Exact dimer ground states of a spin-½ chain with two dimers per cell

Each cell n ∈ ℤ has spins aₙ, bₙ, cₙ and dₙ of length ½ (ħ = 1), in that order. With Tₙ = aₙ + bₙ and Uₙ = cₙ + dₙ,

H = D + λV, D = Σₙ [0.5 Tₙ² + 0.5 Uₙ²], V = Σₙ [cₙ·Tₙ + bₙ·Uₙ + bₙ₊₁·Uₙ].

Singlets on these dimers have energy 0. Bracket the range −λ₋ ≤ λ ≤ λ₊ in which no state is lower.

Bounds are rounded outwards (lower ones down, upper ones up), but values after ≈ are rounded to the nearest. Percentages come from the printed bounds.

If C is a spin, or a sum of spins, outside a dimer of total spin T, and has length at most ℓ, then −r T²/2 ≤ C·T ≤ ℓ T²/2, with r = 1 for ℓ = ½ and ℓ + 1 otherwise, the triplet being the worst case. H ≥ 0 as long as each dimer's term in D pays for its terms in λV.

For λ > 0, the terms of V, grouped by dimer, obey cₙ·Tₙ ≥ −Tₙ²/2 and (bₙ + bₙ₊₁)·Uₙ ≥ −2 Uₙ²/2, so λ₊ ≥ 1/2. H is also the sum of the translates of

0.5 T₂² + 0.225 U₁² + 0.275 U₂² + λ[c₂·T₂ + b₂·U₂ + b₂·U₁],

which on c₁…d₂ first turns negative at |λ| = 0.7750 for total spin 0, 0.7524 for 1 and 0.8645 for 2 (and no sooner for any other), so λ₊ ≥ 0.752.

Any state with ⟨λV⟩ < 0 wins once |λ| > ⟨D⟩/|⟨V⟩|. Trial states that gained little or nothing are left out. As a product state that repeats every two cells, couple b₁ with c₁ to a singlet, so that ⟨b₁·c₁⟩ = −3/4; likewise c₂ with d₂; couple d₁ + a₂ (spin 1) with b₂ to total spin ½, pointing up, so that, for example, ⟨d₁·b₂⟩ = −1/2, ⟨dᶻ₁⟩ = 1/3 and ⟨bᶻ₂⟩ = −1/6; point a₁ up. Per cell this has ⟨D⟩ = 7/8 and ⟨V⟩ = −1, so λ₊ ≤ 7/8 ≈ 0.8750. The best state of a finite run, with singlets elsewhere, gives λ₊ ≤ 0.8353 on a₁…b₂ (total spin 1), 0.7991 on a₁…d₂ (1), 0.7891 on a₁…b₃ (1) and 0.7857 on a₁…d₃ (1). Matrix-product states of bond dimension χ give λ₊ ≤ 0.9701/1.2404 ≤ 0.7821 (χ = 16). The shares printed above for c₁…d₂ are rounded, so its optimized bound below is higher. Sharing each term among its copies in a cluster, equally or optimally, gives these lower bounds on λ₊:

best cluster tried of each length | equal shares | optimized | short of 0.7821 by | time
c₁…d₂ | 0.720 | 0.753 | 3.7% | 0.03 s
b₁…d₂ | 0.585 | 0.754 | 3.6% | 0.03 s
a₁…d₂ | 0.599 | 0.756 | 3.3% | 0.06 s
a₁…a₃ | 0.599 | 0.756 | 3.3% | 0.08 s
c₁…d₃ | 0.657 | 0.767 | 1.9% | 0.2 s
b₁…d₃ | 0.631 | 0.768 | 1.8% | 0.6 s
a₁…d₃ | 0.677 | 0.769 | 1.7% | 3 s

So 0.769 ≤ λ₊ ≤ 0.7821. The lower bound comes from the row a₁…d₃, and the upper from the state with χ = 16, by separate certificates that are not printed.

For λ < 0, the terms of −V, grouped by dimer, obey −cₙ·Tₙ ≥ −(1/2) Tₙ²/2 and −(bₙ + bₙ₊₁)·Uₙ ≥ −Uₙ²/2, so λ₋ ≥ 1. H is also the sum of the translates of

0.5 T₂² + 0.3 U₁² + 0.2 U₂² + λ[c₂·T₂ + 0.02 b₁·U₁ + 0.98 b₂·U₂ + b₂·U₁],

which on b₁…d₂ first turns negative at |λ| = 1.2440 for total spin ½, 1.2440 for 3/2, 1.2366 for 5/2 and 1.3333 for 7/2, so λ₋ ≥ 1.236.

As a product state that repeats every cell, point a₁, b₁, c₁, d₁ up. Per cell this has ⟨D⟩ = 2 and ⟨V⟩ = 3/2, so λ₋ ≤ 4/3. Finite runs give λ₋ ≤ 1.3299 on a₁…d₃ (total spin 2). Matrix-product states give λ₋ ≤ 1.3148/1.0531 ≤ 1.2486 (χ = 8). The shares printed above for b₁…d₂ are rounded, so its optimized bound below is higher. Clusters give these lower bounds on λ₋:

best cluster tried of each length | equal shares | optimized | short of 1.2486 by | time
c₁…d₂ | 1.225 | 1.2369 | 0.94% | 0.02 s
b₁…d₂ | 0.9309 | 1.237 | 0.93% | 0.03 s
a₁…d₂ | 0.983 | 1.2410 | 0.61% | 0.05 s
a₁…a₃ | 0.983 | 1.2410 | 0.61% | 0.08 s
c₁…d₃ | 1.095 | 1.2428 | 0.46% | 0.2 s
b₁…d₃ | 1.043 | 1.2429 | 0.46% | 0.8 s
a₁…d₃ | 1.096 | 1.2441 | 0.36% | 4 s

So 1.2441 ≤ λ₋ ≤ 1.2486. The lower bound comes from the row a₁…d₃, and the upper from the state with χ = 8, by separate certificates that are not printed.